What an optimal T2′ certificate looks like

Example 1: triplet 1,2,4-triazole, in the valence orbitals of 6-31G

Triplet 1,2,4-triazole (C₂H₃N₃, SMILES c1nc[nH]n1, with its heavy atoms numbered from the left). Its nuclei are fixed at these points, in Å:
C1 0.001 0.136 −1.165
N2 0.028 −1.025 −0.582
C3 −0.065 −0.845 0.766
N4 −0.103 0.554 1.027
N5 0.012 1.122 −0.242
H6 0.044 0.324 −2.215
H7 0.229 −1.579 1.483
H8 0.551 0.954 1.703
We keep 26 electrons in 23 localized ROHF/6-31G valence orbitals of the triplet, freeze 10 core electrons and leave out everything beyond the span of the intrinsic atomic orbitals (built on a minimal ANO-RCC basis). Filled in Hartree–Fock: 1 = σ(C1–N2), 2 = π(C1–N2), 3 = σ(C1–N5), 4 = σ(C1–H6), 5 = sp(N2), 6 = σ(N2–C3), 7 = σ(C3–N4), 8 = σ(C3–H7), 9 = sp(N4), 10 = σ(N4–N5), 11 = σ(N4–H8), 12 = sp(N5). Half filled: 13 = p(C3), 14 = p(N5). Empty: 15 = σ*(C1–N2), 16 = π*(C1–N2), 17 = σ*(C1–N5), 18 = σ*(C1–H6), 19 = σ*(N2–C3), 20 = σ*(C3–N4), 21 = σ*(C3–H7), 22 = σ*(N4–N5), 23 = σ*(N4–H8).

H is the Hamiltonian in these orbitals, defined by its integrals rounded to doubles, and E₀ is its lowest triplet energy, in this finite basis and not the continuum. Energies are in millihartree, measured from the Hartree–Fock energy, rounded to −240.53388 hartree. Hartree–Fock means the solution that our iterations reach, which need not be the lowest. Bounds are proved, rounding errors included, and other numbers are only computed. The bounds are rounded outwards, and the windows between them come from the printed numbers. A solve can stop short of its optimum, usually by under 0.1 millihartree, so two solves of the same program can differ slightly.

A lower bound L comes from a semidefinite program that writes H − L as a sum of squares, plus terms that vanish at this electron number and spin. The P, Q and G conditions supply the squares O†O in which O is a sum of terms a_p a_q (P), of terms a†_p a†_q (Q), or of terms a†_p a_q and a constant (G). The T2′ condition supplies (C + u)†(C + u) + (C + v)(C + v)†, whose three-body parts cancel. Here C is a sum of cubic terms a†_p a_q a_r, and u and v are sums of single annihilators. We take the state with S_z = S, and use the terms of T2′ that change S_z by ½. The dual program minimizes the energy over one- and two-electron density matrices that give the vanishing terms a zero mean and no allowed square a negative one. No real state need have these relaxed density matrices. A square's mean is a quadratic form in its coefficients, so each condition says that this form's matrix has no negative eigenvalue. To write it, we normal-order the terms with respect to Hartree–Fock, and count distinct products of spin-orbital operators as orthonormal.

An upper bound comes from a trial state, for which we try two or more choices of orbitals and starting point, suggested by a rough solve with T2′, and keep the most promising. Apart from the bound, we compute the state's second-order perturbation correction, from a random sample of its terms if there are too many to sum. After the rough solve, each solve starts near the trial state's density matrices or from an earlier solution, so a relaxed value that hardly affects the lower bound can stay too close to the trial state's.

A selected-CI trial state of about 500,000 determinants in localized orbitals gives E₀ ≤ −288.4, and second-order perturbation theory would lower its energy by 5.3. P, Q and G give E₀ ≥ −427.5, so the window between the bounds is 139.1 wide. Adding T2′ gives E₀ ≥ −298.6, a window of 10.2.

Where the energy is. The pair energy of two occupied orbitals is the mean of the terms of H that move an electron from each into the empty orbitals.
pair (a selection) | in the trial state | relaxed, with P, Q and G | relaxed, with T2′ too
1,1: σ(C1–N2), σ(C1–N2) | −10.1 | −14.7 | −10.4
1,2: σ(C1–N2), π(C1–N2) | −15.7 | −18.0 | −16.0
2,2: π(C1–N2), π(C1–N2) | −16.0 | −15.9 | −15.9
3,3: σ(C1–N5), σ(C1–N5) | −11.4 | −16.1 | −11.7
4,4: σ(C1–H6), σ(C1–H6) | −14.5 | −19.7 | −14.8
6,6: σ(N2–C3), σ(N2–C3) | −12.0 | −16.4 | −12.2
7,7: σ(C3–N4), σ(C3–N4) | −12.9 | −17.8 | −13.1
8,8: σ(C3–H7), σ(C3–H7) | −14.0 | −18.7 | −14.2
10,10: σ(N4–N5), σ(N4–N5) | −16.8 | −19.9 | −17.0
11,11: σ(N4–H8), σ(N4–H8) | −14.6 | −18.4 | −14.8

Where the slack is. The certificate isn't unique, since a conserved quantity such as N̂ times an annihilator can be moved between C and u and v. We move all of those out of C, which makes its coefficients traceless. A block's weight is the sum of its squared coefficients, its rank counts its orthogonal squares that weigh over 1 millihartree, and its slack is the mean of its squares in the trial state. The slacks add up to the window, apart from rounding. With T2′, the ranks can depend on how many squares our solver starts with, and need not be what the optimum requires. With P, Q and G alone:
block | rank | weight | slack
same-spin P | 29 | 1400 | 3.41
opposite-spin P | 50 | 1900 | 6.04
same-spin Q | 81 | 3300 | 6.33
opposite-spin Q | 121 | 7100 | 18.64
spin-conserving G | 230 | 26000 | 88.53
spin-flip G | 152 | 5800 | 16.07
With T2′:
block | rank | weight | slack
same-spin P | 0 | under 1 | 0.00
opposite-spin P | 4 | 560 | 0.07
same-spin Q | 5 | 21 | 0.00
opposite-spin Q | 22 | 2500 | 0.24
spin-conserving G | 15 | 2400 | 1.53
spin-flip G | 6 | 40 | 0.00
T2′ | 44 | 24000 | 8.26

Dressed annihilators. The Hartree–Fock state is annihilated by a_s if s is empty and by a†_s if s is filled. So call a_s the leading term of s, in u if s is empty and in v if it is filled. Let Z be the Gram matrix of the T2′ squares' coefficients, and let W be its block on the leading terms. Column s of Z W⁻¹ defines a square τ_s with the coefficient 1 on the leading term of s and 0 on the other leading terms. Here W is nearly singular, so in forming the τ_s we don't count the leading terms of 5↓ and 14↓. With no repulsion, W could be f − μ on the empty orbitals and μ − f on the filled ones, for the Fock matrix f and a Fermi level μ. The table compares them. It then gives, in thousandths, the trial state's mean of the leading term's square alone (n_s or 1 − n_s, for one spin), its mean of τ_s, and the mean of τ_s at the relaxed density matrices of P, Q and G, where a negative value is a violation. We start the solver with each W_ss near |f_ss − μ|. We stop it once the bound has settled, so a W_ss that hardly affects the bound can still be well off its optimal value.
orbital | f_ss | W_ss | leading term alone | τ_s | τ_s, relaxed
1↑ σ(C1–N2) | −1042 | 738 | 10.0 | 0.35 | −5.2
1↓ σ(C1–N2) | −1032 | 550 | 10.4 | 0.42 | −6.4
2↑ π(C1–N2) | −561 | 327 | 28.0 | 0.63 | −6.6
2↓ π(C1–N2) | −494 | 117 | 56.4 | 2.18 | −10.0
3↑ σ(C1–N5) | −1048 | 737 | 9.3 | 0.34 | −5.2
3↓ σ(C1–N5) | −995 | 519 | 10.8 | 0.60 | −9.5
4↑ σ(C1–H6) | −766 | 542 | 10.3 | 0.29 | −6.5
4↓ σ(C1–H6) | −760 | 346 | 10.6 | 0.35 | −7.0
5↑ sp(N2) | −550 | 292 | 5.3 | 0.58 | −2.7
5↓ sp(N2) | −542 | 93 | 5.0 | – | –
6↑ σ(N2–C3) | −983 | 693 | 10.6 | 0.36 | −5.9
6↓ σ(N2–C3) | −950 | 488 | 11.7 | 0.46 | −8.4
7↑ σ(C3–N4) | −933 | 650 | 11.6 | 0.39 | −6.9
7↓ σ(C3–N4) | −906 | 455 | 12.4 | 0.70 | −7.0
8↑ σ(C3–H7) | −775 | 551 | 9.8 | 0.26 | −5.4
8↓ σ(C3–H7) | −730 | 335 | 11.7 | 0.39 | −7.1
9↑ sp(N4) | −599 | 309 | 3.3 | 0.37 | −2.0
9↓ sp(N4) | −516 | 111 | 20.3 | 3.12 | −10.0
10↑ σ(N4–N5) | −945 | 658 | 15.7 | 0.43 | −6.8
10↓ σ(N4–N5) | −917 | 458 | 16.2 | 0.66 | −6.8
11↑ σ(N4–H8) | −885 | 629 | 10.5 | 0.25 | −4.4
11↓ σ(N4–H8) | −866 | 448 | 11.8 | 0.43 | −6.9
12↑ sp(N5) | −634 | 351 | 4.4 | 0.50 | −1.3
12↓ sp(N5) | −562 | 121 | 5.4 | 2.50 | −3.6
13↑ p(C3) | −364 | 138 | 22.9 | 1.56 | −5.1
13↓ p(C3) | 148 | 138 | 22.5 | 2.32 | −40.8
14↑ p(N5) | −453 | 179 | 19.4 | 1.37 | −3.8
14↓ p(N5) | 141 | 100 | 34.4 | – | –
15↑ σ*(C1–N2) | 783 | 529 | 11.8 | 0.51 | −10.1
15↓ σ*(C1–N2) | 791 | 718 | 11.5 | 0.42 | −9.0
16↑ π*(C1–N2) | 218 | 57 | 64.6 | 4.08 | −7.7
16↓ π*(C1–N2) | 300 | 288 | 30.8 | 0.99 | −23.7
17↑ σ*(C1–N5) | 677 | 431 | 13.1 | 0.62 | −13.3
17↓ σ*(C1–N5) | 707 | 650 | 11.5 | 0.46 | −10.9
18↑ σ*(C1–H6) | 630 | 429 | 9.9 | 0.29 | −5.5
18↓ σ*(C1–H6) | 633 | 622 | 9.8 | 0.25 | −5.1
19↑ σ*(N2–C3) | 673 | 419 | 13.3 | 0.59 | −12.1
19↓ σ*(N2–C3) | 705 | 636 | 11.3 | 0.42 | −9.7
20↑ σ*(C3–N4) | 589 | 338 | 15.8 | 0.83 | −16.5
20↓ σ*(C3–N4) | 623 | 556 | 13.2 | 0.57 | −12.5
21↑ σ*(C3–H7) | 629 | 423 | 11.0 | 0.34 | −6.5
21↓ σ*(C3–H7) | 656 | 630 | 9.6 | 0.25 | −4.8
22↑ σ*(N4–N5) | 536 | 273 | 19.6 | 0.87 | −13.8
22↓ σ*(N4–N5) | 568 | 490 | 17.3 | 0.58 | −11.8
23↑ σ*(N4–H8) | 551 | 329 | 12.0 | 0.46 | −6.3
23↓ σ*(N4–H8) | 566 | 523 | 10.9 | 0.29 | −5.1

Off the diagonal, for spin up:
orbitals (a selection) | f_st | W_st
1,6 (occupied) | −216 | 187
3,10 (occupied) | −189 | 155
3,12 (occupied) | −177 | 154
7,10 (occupied) | −168 | 138
15,22 (empty) | 75 | 65
17,19 (empty) | −71 | −62
20,21 (empty) | −69 | −55
15,18 (empty) | −69 | −60

Double excitations. If the state has the amplitude t on the excitation i↑ j↓ → a↑ b↓, then to first order τ_a needs the term −t a†_b↓ a_j↓ a_i↑ and τ_i the term t a†_j↓ a_b↓ a_a↑, in order to vanish on it. First-order perturbation theory with the diagonal of f gives t = −(ai|bj)/Δ, where Δ = f_aa + f_bb − f_ii − f_jj. The trial state's counterpart is ⟨a†_a↑ a†_b↓ a_j↓ a_i↑⟩.
i,j → a,b (a selection) | (ai|bj) | Δ | first-order t | trial state | coefficient in τ_a | in τ_i
1,1 → 15,15: σ(C1–N2), σ(C1–N2) → σ*(C1–N2), σ*(C1–N2) | 165 | 3648 | −0.045 | −0.057 | 0.051 | −0.060
1,2 → 15,16: σ(C1–N2), π(C1–N2) → σ*(C1–N2), π*(C1–N2) | 112 | 2619 | −0.043 | −0.045 | 0.046 | −0.053
2,1 → 16,15: π(C1–N2), σ(C1–N2) → π*(C1–N2), σ*(C1–N2) | 112 | 2602 | −0.043 | −0.044 | 0.041 | −0.052
2,2 → 16,13: π(C1–N2), π(C1–N2) → π*(C1–N2), p(C3) | −29 | 1421 | 0.020 | 0.040 | −0.028 | 0.055
2,2 → 16,14: π(C1–N2), π(C1–N2) → π*(C1–N2), p(N5) | 41 | 1414 | −0.029 | −0.051 | 0.025 | −0.067
2,2 → 16,16: π(C1–N2), π(C1–N2) → π*(C1–N2), π*(C1–N2) | 130 | 1573 | −0.083 | −0.118 | 0.104 | −0.130
3,3 → 17,17: σ(C1–N5), σ(C1–N5) → σ*(C1–N5), σ*(C1–N5) | 166 | 3427 | −0.048 | −0.065 | 0.055 | −0.066
6,6 → 19,19: σ(N2–C3), σ(N2–C3) → σ*(N2–C3), σ*(N2–C3) | 168 | 3311 | −0.051 | −0.067 | 0.060 | −0.067
7,7 → 20,20: σ(C3–N4), σ(C3–N4) → σ*(C3–N4), σ*(C3–N4) | 166 | 3051 | −0.054 | −0.073 | 0.063 | −0.075
8,8 → 21,21: σ(C3–H7), σ(C3–H7) → σ*(C3–H7), σ*(C3–H7) | 157 | 2790 | −0.056 | −0.083 | 0.067 | −0.069
10,9 → 22,14: σ(N4–N5), sp(N4) → σ*(N4–N5), p(N5) | 73 | 2138 | −0.034 | −0.050 | 0.038 | −0.044
10,10 → 22,22: σ(N4–N5), σ(N4–N5) → σ*(N4–N5), σ*(N4–N5) | 191 | 2966 | −0.064 | −0.085 | 0.075 | −0.088
11,11 → 23,23: σ(N4–H8), σ(N4–H8) → σ*(N4–H8), σ*(N4–H8) | 167 | 2868 | −0.058 | −0.084 | 0.069 | −0.076
13,2 → 16,13: p(C3), π(C1–N2) → π*(C1–N2), p(C3) | 34 | 1224 | −0.028 | −0.091 | 0.057 | −0.073
13,2 → 16,14: p(C3), π(C1–N2) → π*(C1–N2), p(N5) | −6 | 1217 | 0.005 | 0.037 | −0.027 | 0.039
13,2 → 16,16: p(C3), π(C1–N2) → π*(C1–N2), π*(C1–N2) | −32 | 1376 | 0.023 | 0.044 | −0.064 | 0.062
13,6 → 19,13: p(C3), σ(N2–C3) → σ*(N2–C3), p(C3) | −25 | 2135 | 0.012 | 0.028 | −0.025 | 0.029
13,8 → 21,13: p(C3), σ(C3–H7) → σ*(C3–H7), p(C3) | 27 | 1871 | −0.014 | −0.034 | 0.030 | −0.037
14,2 → 16,14: p(N5), π(C1–N2) → π*(C1–N2), p(N5) | −33 | 1306 | 0.025 | 0.083 | −0.050 | 0.060
14,2 → 16,16: p(N5), π(C1–N2) → π*(C1–N2), π*(C1–N2) | −31 | 1465 | 0.021 | 0.038 | −0.058 | 0.053

Other terms. These are the largest coefficients of a†_p↓ a_q↓ a_r↑ in some of the τ_s for spin up. Before each we give the integral (sr|pq), to which its product with a†_s contributes.

τ_10, led by σ(N4–N5):
p,q,r | (sr|pq) | coefficient
12,12,22: sp(N5), sp(N5), σ*(N4–N5) | −144 | 0.11
3,3,22: σ(C1–N5), σ(C1–N5), σ*(N4–N5) | −127 | 0.09
11,11,22: σ(N4–H8), σ(N4–H8), σ*(N4–N5) | 124 | −0.09
17,17,22: σ*(C1–N5), σ*(C1–N5), σ*(N4–N5) | −119 | 0.09
10,22,22: σ(N4–N5), σ*(N4–N5), σ*(N4–N5) | 191 | −0.09
23,23,22: σ*(N4–H8), σ*(N4–H8), σ*(N4–N5) | 114 | −0.09
9,9,22: sp(N4), sp(N4), σ*(N4–N5) | 117 | −0.09
7,7,22: σ(C3–N4), σ(C3–N4), σ*(N4–N5) | 119 | −0.08

τ_13, led by p(C3):
p,q,r | (sr|pq) | coefficient
8,8,16: σ(C3–H7), σ(C3–H7), π*(C1–N2) | 73 | −0.21
21,21,16: σ*(C3–H7), σ*(C3–H7), π*(C1–N2) | 68 | −0.20
4,4,16: σ(C1–H6), σ(C1–H6), π*(C1–N2) | −75 | 0.20
8,8,13: σ(C3–H7), σ(C3–H7), p(C3) | 458 | −0.19
18,18,16: σ*(C1–H6), σ*(C1–H6), π*(C1–N2) | −70 | 0.18
13,13,16: p(C3), p(C3), π*(C1–N2) | 66 | −0.17
3,3,16: σ(C1–N5), σ(C1–N5), π*(C1–N2) | −56 | 0.17
13,13,13: p(C3), p(C3), p(C3) | 509 | −0.17

τ_22, led by σ*(N4–N5):
p,q,r | (sr|pq) | coefficient
10,10,22: σ(N4–N5), σ(N4–N5), σ*(N4–N5) | 703 | 0.17
22,22,22: σ*(N4–N5), σ*(N4–N5), σ*(N4–N5) | 714 | 0.13
12,12,22: sp(N5), sp(N5), σ*(N4–N5) | 524 | 0.10
12,12,10: sp(N5), sp(N5), σ(N4–N5) | −144 | −0.10
9,22,9: sp(N4), σ*(N4–N5), sp(N4) | 30 | 0.09
9,9,10: sp(N4), sp(N4), σ(N4–N5) | 117 | 0.08
12,22,12: sp(N5), σ*(N4–N5), sp(N5) | 40 | 0.08
22,10,10: σ*(N4–N5), σ(N4–N5), σ(N4–N5) | 191 | 0.08

How the squares rebuild H. The term a†_s↑ a†_p↓ a_q↓ a_r↑ has the coefficient (sr|pq) in H. The T2′ squares supply it through products of a cubic term with a single operator from u or v, which can carry any of the four indices, and through products of two cubic terms. Up to rounding, the parts in each row add up to the integral.
integral (a selection) | value | single s | single r | single p | single q | two cubic terms | P | Q and G
(1,2|15,16) | 43 | 12 | 2 | 15 | 6 | 7 | 0 | 0
(3,17|14,16) | 46 | 15 | 10 | 1 | 8 | 4 | 0 | 9
(6,19|6,19) | 168 | 43 | 25 | 30 | 39 | −8 | 2 | 37
(7,20|9,13) | −50 | −16 | −8 | −3 | −6 | −1 | 0 | −15
(9,14|9,14) | 53 | 23 | 0 | 7 | 6 | 5 | 0 | 12
(9,14|10,22) | 73 | 11 | 0 | 17 | 20 | 7 | 0 | 19
(10,22|10,22) | 191 | 54 | 21 | 37 | 39 | −4 | 1 | 45
(12,14|12,14) | 70 | 19 | 0 | 7 | 6 | −4 | 0 | 42

Example 2: the aminomethyl radical with its C–N bond stretched to 2.25 Å, in cc-pVDZ

The definitions and methods carry over from above, with every symbol now referring to this example.

The aminomethyl radical (CH₄N, SMILES [CH2]N), with its C–N bond stretched from 1.39 to 2.25 Å. Its nuclei are fixed at these points, in Å:
C 1.175 0.143 0
N −1.055 −0.152 0
H3 1.681 −0.068 0.923
H4 1.681 −0.068 −0.923
H5 −1.514 0.173 0.84
H6 −1.514 0.173 −0.84
We keep 13 electrons in 46 localized ROHF/cc-pVDZ orbitals of the doublet, and freeze 4 core electrons. Filled in Hartree–Fock: 1 = σ(C–N), 2 = σ(C–H3), 3 = σ(C–H4), 4 = sp(N), 5 = σ(N–H5), 6 = σ(N–H6). Half filled: 7 = p(C). Empty: 8 = σ*(C–N), 9 = σ*(C–H3), 10 = σ*(C–H4), 11 = σ*(N–H5), 12 = σ*(N–H6). Outer (empty, and beyond the valence shells): 13–21 = s, px, py, pz, dxy, dyz, dz², dxz, dx²−y² on C; 22–30 = s, px, py, pz, dxy, dyz, dz², dxz, dx²−y² on N; 31–34 = s, px, py, pz on H3; 35–38 = s, px, py, pz on H4; 39–42 = s, px, py, pz on H5; 43–46 = s, px, py, pz on H6.

H is the Hamiltonian in these orbitals, defined by its integrals rounded to doubles, and E₀ is its lowest doublet energy, in this finite basis and not the continuum. Energies are in millihartree, measured from the Hartree–Fock energy, rounded to −94.43023 hartree.

A selected-CI trial state of about 1.5 million determinants in localized orbitals gives E₀ ≤ −358.0, and second-order perturbation theory would lower its energy by 6.9. P, Q and G give E₀ ≥ −454.7, so the window between the bounds is 96.7 wide. Adding T2′ gives E₀ ≥ −370.7, a window of 12.7.

Where the energy is.
pair (a selection) | in the trial state | relaxed, with P, Q and G | relaxed, with T2′ too
1,1: σ(C–N), σ(C–N) | −44.6 | −46.0 | −44.2
1,2: σ(C–N), σ(C–H3) | −8.8 | −11.2 | −9.4
1,4: σ(C–N), sp(N) | −16.0 | −18.4 | −16.7
1,5: σ(C–N), σ(N–H5) | −13.5 | −17.6 | −14.4
1,7: σ(C–N), p(C) | −9.2 | −11.6 | −9.5
2,3: σ(C–H3), σ(C–H4) | −7.2 | −8.8 | −8.0
2,7: σ(C–H3), p(C) | −9.3 | −12.2 | −10.1
3,3: σ(C–H4), σ(C–H4) | −24.4 | −31.6 | −25.4
4,4: sp(N), sp(N) | −19.8 | −24.5 | −20.3
4,5: sp(N), σ(N–H5) | −16.4 | −18.1 | −17.4
5,6: σ(N–H5), σ(N–H6) | −11.4 | −14.1 | −12.4
6,6: σ(N–H6), σ(N–H6) | −25.4 | −34.8 | −26.3

Where the slack is. With P, Q and G alone:
block | rank | weight | slack
same-spin P | 1360 | 110000 | 8.49
opposite-spin P | 1502 | 130000 | 19.75
same-spin Q | 2 | 56 | 0.46
opposite-spin Q | 16 | 1200 | 4.89
spin-conserving G | 433 | 91000 | 51.37
spin-flip G | 324 | 27000 | 11.61
With T2′:
block | rank | weight | slack
same-spin P | 314 | 16000 | 0.03
opposite-spin P | 352 | 31000 | 0.28
same-spin Q | 0 | under 1 | 0.00
opposite-spin Q | 1 | 140 | 0.09
spin-conserving G | 54 | 5800 | 1.27
spin-flip G | 21 | 150 | 0.00
T2′ | 100 | 120000 | 10.99

Dressed annihilators. Here W is nearly singular, so in forming the τ_s we don't count the leading terms of 7↑, 8↑ and 4↓.
orbital (a selection) | f_ss | W_ss | leading term alone | τ_s | τ_s, relaxed
1↑ σ(C–N) | −431 | 153 | 103.8 | 2.19 | −28.8
1↓ σ(C–N) | −406 | 108 | 111.4 | 3.40 | −30.6
2↑ σ(C–H3) | −765 | 390 | 16.2 | 0.68 | −8.7
2↓ σ(C–H3) | −719 | 340 | 19.7 | 0.80 | −12.2
3↑ σ(C–H4) | −765 | 390 | 16.2 | 0.68 | −8.7
3↓ σ(C–H4) | −719 | 340 | 19.7 | 0.80 | −12.2
4↑ sp(N) | −476 | 94 | 22.2 | 4.21 | −7.0
4↓ sp(N) | −468 | 82 | 27.4 | – | –
5↑ σ(N–H5) | −804 | 429 | 16.8 | 0.81 | −9.9
5↓ σ(N–H5) | −802 | 413 | 16.8 | 0.72 | −10.5
6↑ σ(N–H6) | −804 | 429 | 16.8 | 0.81 | −9.9
6↓ σ(N–H6) | −802 | 413 | 16.8 | 0.72 | −10.5
7↑ p(C) | −415 | 43 | 35.0 | – | –
7↓ p(C) | 154 | 36 | 29.7 | 4.72 | 2.6
8↑ σ*(C–N) | 149 | 35 | 119.4 | – | –
8↓ σ*(C–N) | 179 | 81 | 90.1 | 4.44 | 1.7
9↑ σ*(C–H3) | 594 | 449 | 11.8 | 0.36 | −3.0
9↓ σ*(C–H3) | 622 | 490 | 10.6 | 0.37 | −1.7
10↑ σ*(C–H4) | 594 | 448 | 11.8 | 0.36 | −2.9
10↓ σ*(C–H4) | 622 | 491 | 10.6 | 0.37 | −1.7
11↑ σ*(N–H5) | 620 | 433 | 12.2 | 0.44 | −2.4
11↓ σ*(N–H5) | 621 | 455 | 12.1 | 0.48 | −2.1
12↑ σ*(N–H6) | 620 | 433 | 12.2 | 0.44 | −2.4
12↓ σ*(N–H6) | 621 | 455 | 12.1 | 0.47 | −2.1
13↑ outer s(C) | 1088 | 937 | 1.6 | 0.11 | −0.6
14↑ outer px(C) | 834 | 692 | 2.3 | 0.14 | −1.0
17↑ outer dxy(C) | 1489 | 1311 | 2.5 | 0.12 | −1.6
22↑ outer s(N) | 1546 | 1300 | 2.3 | 0.12 | −0.5
23↑ outer px(N) | 1291 | 1053 | 2.8 | 0.14 | −1.1
26↑ outer dxy(N) | 2307 | 2024 | 2.1 | 0.11 | −1.3
31↑ outer s(H3) | 549 | 451 | 1.0 | 0.13 | 0.2
32↑ outer px(H3) | 1968 | 1714 | 0.8 | 0.04 | −0.2

Off the diagonal, for spin up:
orbitals (a selection) | f_st | W_st
5,6 (occupied) | −186 | 152
2,3 (occupied) | −150 | 119
4,6 (occupied) | −135 | 112
1,4 (occupied) | −64 | 45
11,39 (empty) | 342 | 265
19,36 (empty) | 328 | 306
9,31 (empty) | 315 | 245
28,44 (empty) | −313 | −294

Double excitations.
i,j → a,b (a selection) | (ai|bj) | Δ | first-order t | trial state | coefficient in τ_a | in τ_i
1,1 → 8,7: σ(C–N), σ(C–N) → σ*(C–N), p(C) | 37 | 1140 | −0.032 | −0.072 | – | −0.096
1,1 → 8,8: σ(C–N), σ(C–N) → σ*(C–N), σ*(C–N) | 166 | 1165 | −0.142 | −0.234 | – | −0.237
1,4 → 8,7: σ(C–N), sp(N) → σ*(C–N), p(C) | −24 | 1202 | 0.020 | 0.048 | – | 0.050
1,4 → 8,8: σ(C–N), sp(N) → σ*(C–N), σ*(C–N) | 5 | 1227 | −0.004 | 0.032 | – | 0.029
1,6 → 8,12: σ(C–N), σ(N–H6) → σ*(C–N), σ*(N–H6) | −55 | 2003 | 0.027 | 0.023 | – | 0.027
2,2 → 9,9: σ(C–H3), σ(C–H3) → σ*(C–H3), σ*(C–H3) | 147 | 2700 | −0.054 | −0.072 | 0.069 | −0.058
4,1 → 8,8: sp(N), σ(C–N) → σ*(C–N), σ*(C–N) | 5 | 1210 | −0.004 | 0.037 | – | 0.006
4,4 → 8,8: sp(N), sp(N) → σ*(C–N), σ*(C–N) | 27 | 1272 | −0.021 | −0.026 | – | −0.076
4,4 → 24,24: sp(N), sp(N) → outer py(N), outer py(N) | 105 | 3070 | −0.034 | −0.040 | 0.043 | −0.018
4,6 → 24,12: sp(N), σ(N–H6) → outer py(N), σ*(N–H6) | 64 | 2960 | −0.022 | −0.022 | 0.024 | −0.012
5,5 → 11,11: σ(N–H5), σ(N–H5) → σ*(N–H5), σ*(N–H5) | 163 | 2847 | −0.057 | −0.073 | 0.069 | −0.065
6,1 → 12,8: σ(N–H6), σ(C–N) → σ*(N–H6), σ*(C–N) | −55 | 2009 | 0.027 | 0.023 | −0.028 | 0.020
7,1 → 8,7: p(C), σ(C–N) → σ*(C–N), p(C) | 8 | 1124 | −0.007 | −0.080 | – | –
7,1 → 8,8: p(C), σ(C–N) → σ*(C–N), σ*(C–N) | −30 | 1149 | 0.026 | 0.061 | – | –
7,1 → 15,8: p(C), σ(C–N) → outer py(C), σ*(C–N) | −53 | 1669 | 0.032 | 0.023 | −0.040 | –
7,2 → 15,9: p(C), σ(C–H3) → outer py(C), σ*(C–H3) | −59 | 2425 | 0.024 | 0.027 | −0.031 | –
7,3 → 10,7: p(C), σ(C–H4) → σ*(C–H4), p(C) | 25 | 1882 | −0.013 | −0.029 | 0.029 | –

Other terms.

τ_2, led by σ(C–H3):
p,q,r | (sr|pq) | coefficient
33,33,2: outer py(H3), outer py(H3), σ(C–H3) | 635 | −0.20
34,34,2: outer pz(H3), outer pz(H3), σ(C–H3) | 647 | −0.19
32,32,2: outer px(H3), outer px(H3), σ(C–H3) | 642 | −0.18
9,9,2: σ*(C–H3), σ*(C–H3), σ(C–H3) | 641 | −0.17
31,9,31: outer s(H3), σ*(C–H3), outer s(H3) | −46 | 0.13
33,33,9: outer py(H3), outer py(H3), σ*(C–H3) | −113 | 0.12
2,2,2: σ(C–H3), σ(C–H3), σ(C–H3) | 710 | −0.12
32,32,9: outer px(H3), outer px(H3), σ*(C–H3) | −109 | 0.11

τ_4, led by sp(N):
p,q,r | (sr|pq) | coefficient
24,24,4: outer py(N), outer py(N), sp(N) | 556 | −0.28
4,4,4: sp(N), sp(N), sp(N) | 729 | −0.28
27,27,4: outer dyz(N), outer dyz(N), sp(N) | 649 | −0.27
7,15,4: p(C), outer py(C), sp(N) | −7 | −0.24
25,25,4: outer pz(N), outer pz(N), sp(N) | 449 | −0.23
22,4,22: outer s(N), sp(N), outer s(N) | 52 | −0.22
6,4,6: σ(N–H6), sp(N), σ(N–H6) | 36 | −0.22
5,4,5: σ(N–H5), sp(N), σ(N–H5) | 36 | −0.22

τ_11, led by σ*(N–H5):
p,q,r | (sr|pq) | coefficient
42,5,42: outer pz(H5), σ(N–H5), outer pz(H5) | −42 | −0.07
11,5,5: σ*(N–H5), σ(N–H5), σ(N–H5) | 163 | 0.07
40,40,11: outer px(H5), outer px(H5), σ*(N–H5) | 626 | 0.07
41,41,11: outer py(H5), outer py(H5), σ*(N–H5) | 619 | 0.07
42,11,42: outer pz(H5), σ*(N–H5), outer pz(H5) | 97 | 0.06
40,5,40: outer px(H5), σ(N–H5), outer px(H5) | −59 | −0.06
29,11,11: outer dxz(N), σ*(N–H5), σ*(N–H5) | −43 | −0.06
11,5,11: σ*(N–H5), σ(N–H5), σ*(N–H5) | 18 | −0.06

τ_15, led by outer py(C):
p,q,r | (sr|pq) | coefficient
7,7,7: p(C), p(C), p(C) | −138 | −0.07
15,7,7: outer py(C), p(C), p(C) | 98 | 0.07
8,1,7: σ*(C–N), σ(C–N), p(C) | −53 | −0.04
21,21,7: outer dx²−y²(C), outer dx²−y²(C), p(C) | −109 | −0.04
17,17,7: outer dxy(C), outer dxy(C), p(C) | −108 | −0.04
19,19,7: outer dz²(C), outer dz²(C), p(C) | −113 | −0.04
14,8,7: outer px(C), σ*(C–N), p(C) | −58 | −0.04
9,9,7: σ*(C–H3), σ*(C–H3), p(C) | −109 | −0.04

How the squares rebuild H.
integral (a selection) | value | single s | single r | single p | single q | two cubic terms | P | Q and G
(1,8|1,8) | 166 | 38 | 6 | 32 | 20 | 52 | 4 | 14
(1,8|23,8) | −82 | −14 | −1 | −22 | −1 | −31 | −3 | −11
(3,10|7,15) | −59 | −9 | −14 | 0 | −18 | −8 | −1 | −8
(5,11|5,11) | 163 | 26 | 35 | 25 | 37 | 16 | 12 | 13
(7,15|7,15) | 98 | 1 | 36 | 0 | 36 | 9 | 6 | 9
(7,15|8,14) | −58 | −1 | −20 | 0 | −21 | −9 | 0 | −7
(10,38|10,38) | 94 | −3 | 35 | −2 | 34 | −4 | 35 | −1
(11,42|11,42) | 97 | −2 | 34 | −2 | 32 | −5 | 40 | 0